Two electrons on a 4-sphere, between two solvable couplings

Two electrons on the surface of a 4-sphere in ℝ⁵ have H = −½(∇₁² + ∇₂²) + V, with V = 9/r along the chord r, for unit radius. For a radius of 9 bohr the energy is E/81 hartree. E is the lowest level of symmetry ³P°, whose states are functions of r times z₁ − z₂.

Bounds are rounded outwards (lower ones down, upper ones up), and λ's fraction of the way between the solvable couplings is rounded down. Relative errors come from the printed numbers.

Write the state as f(r) times the free state with orbital momenta 0 and 1. On f, H = 2 + K + V, and means ⟨…⟩ have the weight r⁵(4 − r²) on [0, 2]. Here Krᵏ = ¼k(k + 8) rᵏ − k(k + 4) rᵏ⁻². With V = λ/r and ε = E − 2, f = Σcₖrᵏ needs k(k + 4)cₖ = λcₖ₋₁ + [¼(k − 2)(k + 6) − ε]cₖ₋₂, with c₀ = 1.

To end at degree 2 the series needs ε = 5, and then c₁ = (1/5)λ, c₂ = −5/12 + (1/60)λ² and c₃ = −(29/630)λ + (1/1260)λ³. The largest zero of c₃, λ² = 58, λ ≈ 7.61577, gives the nodeless ground state f ≈ 1 + 1.523r + 0.5500r².

To end at degree 3 the series needs ε = 33/4, and then c₁ = (1/5)λ, c₂ = −11/16 + (1/60)λ², c₃ = −(151/1680)λ + (1/1260)λ³ and c₄ = 143/2048 − (121/26880)λ² + (1/40320)λ⁴. The largest zero of c₄, λ² = 363/4 + √(21681/4), λ ≈ 12.8208, gives likewise f ≈ 1 + 2.564r + 2.052r² + 0.5202r³.

ε(λ) is concave, being a minimum of linear functions, and λ = 9 lies at least 0.26594 of the way from 7.61577 to 12.8208, so ε ≥ 5 + 0.26594 × 13/4 ≥ 5.8643. The two exact states, used as trial states, give the tangents 5 + 1.38423 × 0.63442 ≤ 5.8782 and 33/4 − 3.8208 × 0.61568 ≤ 5.8977, whose slopes are their means of 1/r.

At λ = 9 itself, take ε = 5.75, the best from a scan, and stop at degree 3, working with exact coefficients and rounding only for display:
f ≈ 1 + 1.8r + 0.87083r² + 0.073214r³
(K + V − 5.75)f ≈ 0.005804r² + 0.1830r³.
Both are positive, so Barta gives ε ≥ 5.75.
With 6.36 and degree 2:
f ≈ 1 + 1.8r + 0.82r²
(K + V − 6.36)f ≈ −0.01800r − 1.115r².
Their signs differ everywhere, so the mean energy is lower and ε ≤ 6.36.

⟨Krᵏ⟩ = 0 and ⟨r⟩ = 32/21 give ⟨r²⟩ = 12/5, ⟨r³⟩ = 128/33, ⟨r⁴⟩ = 32/5, ⟨r⁵⟩ = 1536/143 and ⟨r⁶⟩ = 128/7. So Barta's unrounded f has ⟨f²⟩ ≈ 39.178, mean 5.75 + 0.124229 and variance 0.000792. The series ends at degree 3 with one change of sign at λ ≈ 4.139, where the second level is therefore at least 33/4, and it rises with λ, so Temple subtracts 0.000792/(33/4 − 5.874229).

Against the estimate ε ≈ 5.87409815 from 14 powers:
method | ε | relative error
chord | ≥ 5.8643 | 0.17%
series of degree 3 | ≥ 5.75 | 2.1%
Temple | ≥ 5.87389 | 0.0035%
better tangent | ≤ 5.8782 | 0.070%
series of degree 2 | ≤ 6.36 | 8.3%
mean of Barta's f | ≤ 5.87423 | 0.0022%
Hence 7.87389 ≤ E ≤ 7.87423.